Local energies of the spin-(1, 3/2, 1) Heisenberg trimerized chain

Each cell n ∈ ℤ has spins aₙ, bₙ and cₙ of lengths 1, 3/2 and 1 (ħ = 1), and

H = Σₙ [aₙ·bₙ + bₙ·cₙ + 1.5 cₙ·aₙ₊₁].

Bound the ground-state energy per cell, e, by Barta's inequality with Jastrow functions.

Bounds are rounded outwards (lower ones down, upper ones and ⟨H⟩ up), but a fraction's decimal after ≈ is rounded to the nearest. Gaps come from the printed bounds.

Turning a₁, c₁, b₂, a₃, c₃, b₄, … by π about z leaves no positive off-diagonal element. The ground state is then nonnegative, so for any ψ > 0, e is an average of the local energy Hψ/ψ per cell over configurations, and at least its minimum. For spins of length s and z component m, put ψ = φ Π √binomial(2s, s + m). A step from m to m ± 1 then contributes s ∓ m in place of a square root. A pattern lists the sites in the order a₁, b₁, c₁, a₂, … and repeats. In patterns, +, 0 and − are m = 1, 0 and −1. Single and double arrows are m = ±½ and ±3/2.

For φ = 1 the local energy is 4.5 on +⇑+, −1.5 on +⇑0, −7.5 on +⇑−, 0.5 on +↑+, −5.5 on +↓0 and −13.5 on +⇓+−⇑−, and a search of all patterns finds nothing lower than −13.5.

For φ = Πₙ u^((aᶻₙ)² + (cᶻₙ)²) v^((bᶻₙ)²), lowering aᶻₙ and raising bᶻₙ multiplies φ by u^(−2aᶻₙ + 1) v^(2bᶻₙ + 1); lowering bᶻₙ and raising cᶻₙ, by u^(2cᶻₙ + 1) v^(−2bᶻₙ + 1); lowering cᶻₙ and raising aᶻₙ₊₁, by u^(−2cᶻₙ + 2aᶻₙ₊₁ + 2) (with the values before the move).

pattern | local energy | at u = 5/4, v = 5/3
+⇑+ | 4.5 | 4.5000
+⇑0 | −1.5uv⁻² | −0.6750
+⇑− | −1.5 − 3(u⁻² + u⁻¹v⁻²) | −4.2840
+↑+ | 2.5 − 2u⁻¹v² | −1.9444
+↑− | −1.5 − 3u⁻² − 2u⁻¹ − u⁻¹v² | −7.2422
0↑0 | −2u − uv² − 1.5u² | −8.3160
+⇓+−⇑− | −4.5 − 3u⁻² − 6u⁻¹v⁻² | −8.1480

Each piece of the local energy depends on at most two consecutive spins, so a configuration is a path through overlapping words, and the lowest is a cycle. The table shows a few, including the lowest from a search of them all, the pattern 0↑0, so e ≥ −2395/288 ≈ −8.3160.

For φ = Πₙ u^(2 (aᶻₙbᶻₙ + bᶻₙcᶻₙ)) v^((bᶻₙ)²) w^(cᶻₙaᶻₙ₊₁), lowering aᶻₙ and raising bᶻₙ multiplies φ by u^(2aᶻₙ − 2bᶻₙ + 2cᶻₙ − 2) v^(2bᶻₙ + 1) w^(−cᶻₙ₋₁); lowering bᶻₙ and raising cᶻₙ, by u^(−2aᶻₙ + 2bᶻₙ − 2cᶻₙ − 2) v^(−2bᶻₙ + 1) w^(aᶻₙ₊₁); lowering cᶻₙ and raising aᶻₙ₊₁, by u^(−2bᶻₙ + 2bᶻₙ₊₁) w^(cᶻₙ − aᶻₙ₊₁ − 1).

pattern | local energy | at u = 11/13, v = 16/15, w = 9/14
+⇑+ | 4.5 | 4.5000
+⇑0 | −1.5u⁻¹v⁻²w | −1.0016
+⇑− | −1.5 − 3(w + uv⁻²w) | −4.8628
+↑+ | 2.5 − 2uv²w⁻¹ | −0.4952
0↑0 | −u⁻³v² − 2u⁻¹ − 1.5w⁻¹ | −6.5750
+⇓+−⇑− | −4.5 − 6u⁵v⁻²w − 3u⁶w | −6.6783
0↑00↓0 | −u⁻³v² − 0.75(u⁻²w⁻¹ + u²w⁻¹) − 2u⁻¹ | −6.7065

With words of four spins, the search finds no cycle below the pattern 0↑00↓0, so e ≥ −6.7065.

A matrix-product state of bond dimension 32 gives e ≤ −5.987. Each row below optimizes one factor for every product of z components of its type and of even degree. Distances count places in the order above. The factors printed above were simplified, so a row of the same type can do better. A gap is the distance to −5.987 as a fraction of |e| ≈ 5.987.

products | factors | e ≥ | gap | some lowest patterns | ⟨H⟩ in ψ | time
one site | 3 | −8.206 | 37% | 0↑0, +⇓+−⇑− | −3.541 | 0.01 s
pairs, distance ≤ 1 | 6 | −6.593 | 10% | +⇓+−⇑−, 0↑00↓0, +↓−0⇑0−↓+ | −5.606 | 0.04 s
pairs, distance ≤ 2 | 9 | −6.529 | 9.1% | +⇓+0↓0, +⇓+−⇑−, 0↑00↓0 | −5.494 | 0.06 s
pairs, distance ≤ 3 | 12 | −6.404 | 7.0% | +⇑+−⇓−, +↓−+⇓+, +⇓+0↓0 | −5.696 | 0.6 s
degree ≤ 4, distance ≤ 1 | 11 | −6.488 | 8.4% | +↓00↑−, +⇓+−⇑−, 0↑00↓0 | −5.584 | 0.1 s
degree ≤ 4, distance ≤ 2 | 28 | −6.324 | 5.6% | +↓+−↑−, +↓00↑−, +⇓+−⇑− | −5.352 | 1 s

So local energies and that state give −6.324 ≤ e ≤ −5.987. The lower bound comes from the optimized factors of the row “degree ≤ 4, distance ≤ 2”, by a separate certificate that is not printed. For comparison, locally translation-invariant density matrices on seven spins give e ≥ −6.058 (3 s), a gap of 0.071, which is 4.7 times narrower than the 0.337 of local energies. Altogether, with those density matrices, −6.058 ≤ e ≤ −5.987.